Casimir bounds for Fe₈ as a sulfide-bridged doubly bridged double cubane

All 8 sites are Fe²⁺ (s = 2). H = Σ J Sᵢ·Sⱼ over 14 bonds (model values, cm⁻¹):
J = 150 on 3–6, 4–5
J = 100 on 1–2, 1–3, 2–3, 6–7, 6–8, 7–8
J = 50 on 1–4, 2–4, 3–4, 5–6, 5–7, 5–8
Bound E₀, the lowest of its 390,625 energies, by splitting H into solvable pieces.

Bounds are rounded outwards (lower ones down, upper ones up). Gaps, the slack and its shares come from the printed numbers.

If H is a sum of pieces, E₀ is at least the sum of their lowest eigenvalues. S(A) sums the spins on the sites A, so S(A)² = Σ s(s+1) + 2Σ Sᵢ·Sⱼ. Two such spins of sizes a and b, coupled to c (written a ⊗ b → c), have S(A)·S(B) = [c(c+1) − a(a+1) − b(b+1)]/2. Images are under the 8 symmetries generated by (7 8), (1 2) and (1 7)(2 8)(3 6)(4 5).

Minimizing each bond, E₀ ≥ −6×100×2×(2 + 1) − 6×50×2×(2 + 1) − 2×150×2×(2 + 1) = −7200. That would need S₃·S(1,2,4,6) = −4×6 = −24, below its minimum −18.

A star is a site with some of its neighbours. A linear program shares the couplings among stars:
  50 S₁·S(2,3,4) ≥ −50×2×(6 + 1) = −700; likewise S₂·S(1,3,4), S₇·S(5,6,8) and S₈·S(5,6,7)
  25 S₃·S(1,2,6) ≥ −25×2×(6 + 1) = −350; likewise S₆·S(3,7,8)
  25 S₃·S(1,4,6) ≥ −25×2×(6 + 1) = −350; likewise S₃·S(2,4,6), S₆·S(3,5,7) and S₆·S(3,5,8)
  150 S₄·S₅ ≥ −150×2×(2 + 1) = −900
Pairs in several pieces get their full J: 2×50 = 100 on 1–2; 50 + 2×25 = 100 on 1–3; 2×25 = 50 on 3–4; 6×25 = 150 on 3–6 (and pairs equivalent by symmetry). So E₀ ≥ −4×700 − 2×350 − 4×350 − 900 = −5800. No weights do better: ⟨Sᵢ·Sⱼ⟩ = −6 on 1–2, 3–6, 4–5, 7–8; −4 on 1–3, 1–4, 2–3, 2–4, 3–4, 5–6, 5–7, 5–8, 6–7, 6–8 obeys all such inequalities at this energy. But it makes S(1,2,3,4)² = 24 + 2×(−6 − 5×4) = −28, below its minimum 0.

Adding triangles and tetrahedra:
  25 S(1,2,3,4)² ≥ 0; likewise S(5,6,7,8)²
  25 S(1,2,3)² ≥ 0; likewise S(6,7,8)²
  150 S₃·S₆ ≥ −150×2×(2 + 1) = −900
  150 S₄·S₅ ≥ −150×2×(2 + 1) = −900
Pairs in several pieces get their full J: 2×50 = 100 on 1–2, 1–3 (and pairs equivalent by symmetry). Subtract the squares' s(s+1) terms, 350×6 = 2100. So E₀ ≥ −900 − 900 − 2100 = −3900. Bicliques such as S(1,2)·S(3,4) gain nothing.

S(A)², S(B)² and S(A)·S(B) commute, so mixed pieces are solvable too, bonded or not:
  50 S₄·S(1,2,3,5) + 12.5 S(1,2,3,5)² is least at 2 ⊗ 4 → 2: 50×(−10) + 12.5×20 = −250 [2 images]
  50 S₃·S(1,2,6) + 12.5 S(1,2,6)² is least at 2 ⊗ 4 → 2: 50×(−10) + 12.5×20 = −250 [2 images]
  −25 S₄·S(6,7,8) + 12.5 S(6,7,8)² is least at 2 ⊗ 2 → 4: −25×4 + 12.5×6 = −25 [2 images]
  −25 S₃·S(7,8) + 12.5 S(7,8)² is least at 2 ⊗ 2 → 4: −25×4 + 12.5×6 = −25 [2 images]
  50 S₃·S₆ ≥ −50×2×(2 + 1) = −300
  50 S₄·S₅ ≥ −50×2×(2 + 1) = −300
Pairs in several pieces get their full J: 4×25 = 100 on 1–2; 50 + 2×25 = 100 on 1–3; 25 − 25 = 0 on 1–5, 1–6, 3–5; 3×50 = 150 on 3–6, 4–5 (and pairs equivalent by symmetry). Subtract the squares' s(s+1) terms, 300×6 = 1800. So E₀ ≥ −2×250 − 2×250 − 2×25 − 2×25 − 300 − 300 − 1800 = −3500.

Any state's mean energy bounds E₀ from above. A collinear state with 2, 3, 5, 7 down frustrates 1–4, 2–3, 5–7, 6–8 and gives −2×600 − 4×400 − 4×200 + 2×200 + 2×400 = −2400. In a coupled state Sᵢ acts as gᵢS(A) (projection theorem), with g = 1 at first. Joining A to B adds the energy K times the product S(A)·S(B), where K = Σ J gᵢgⱼ over the bonds between them:
  S₁ with S₂, 2 ⊗ 2 → 2: product (6 − 6 − 6)/2 = −3, K = 100, energy −300; g scales by 1/2 and 1/2.
  S₇ with S₈, 2 ⊗ 2 → 2: product (6 − 6 − 6)/2 = −3, K = 100, energy −300; g scales by 1/2 and 1/2.
  S₄ with S₅, 2 ⊗ 2 → 0: product (0 − 6 − 6)/2 = −6, K = 150, energy −900.
  S₃ with S(7,8), 2 ⊗ 2 → 4: product (20 − 6 − 6)/2 = 4, K = 0, energy 0; g scales by 1/2 and 1/2.
  S(1,2) with S₆, 2 ⊗ 2 → 4: product (20 − 6 − 6)/2 = 4, K = 0, energy 0; g scales by 1/2 and 1/2.
  S(1,2,6) with S(3,7,8), 4 ⊗ 4 → 0: product (0 − 20 − 20)/2 = −20, K = 4×100×(1/4)×(1/2) + 150×(1/2)×(1/2) = 87.5, energy −1750.
So E₀ ≤ −2×300 − 900 − 1750 = −3250, with S = 0.

method | certified E₀ | relative gap to −3348.2
14 bonds | ≥ −7200.0 | 115%
+ 60 stars | ≥ −5800.0 | 73%
+ 10 triangles and tetrahedra | ≥ −3900.0 | 16%
+ 7 bicliques | ≥ −3900.0 | 16%
10 pieces as above | ≥ −3500.0 | 4.5%
best mixed pieces found (<0.1 s) | ≥ −3497.1 | 4.4%
SDP, ⟨O†O⟩ ≥ 0 for O linear in the spins (10 moments, <0.1 s) | ≥ −3750.1 | 12%
SDP, O quadratic (109 moments, <0.1 s) | ≥ −3370.4 | 0.66%
collinear | ≤ −2400.0 | 28%
coupled | ≤ −3250.0 | 2.9%
matrix-product state (13 multiplets kept, S = 0, 1 s) | ≤ −3348.2 | 0

Uncertified ⟨Sᵢ·Sⱼ⟩, averaged over images, in the matrix-product state (coupled state in brackets): −5.00 (−3.00) on 1–2, −1.29 (−2.50) on 1–3, 0.47 (0.00) on 1–4, −2.99 (0.00) on 3–4, −5.07 (−5.00) on 3–6, −5.77 (−6.00) on 4–5. The last split's slack, −3348.2 + 3500 = 151.8, divides among its pieces by how far their means in that state (from unrounded correlations) exceed their minima:
piece | mean | minimum | share with images
50 S₃·S₆ | −253.7 | −300 | 31%
50 S₃·S(1,2,6) + 12.5 S(1,2,6)² | −234.8 | −250 | 20%
50 S₄·S(1,2,3,5) + 12.5 S(1,2,3,5)² | −235 | −250 | 20%
−25 S₄·S(6,7,8) + 12.5 S(6,7,8)² | −10 | −25 | 20%
50 S₄·S₅ | −288.3 | −300 | 8%
−25 S₃·S(7,8) + 12.5 S(7,8)² | −23.2 | −25 | 2%
Rounding makes the shares total 101%.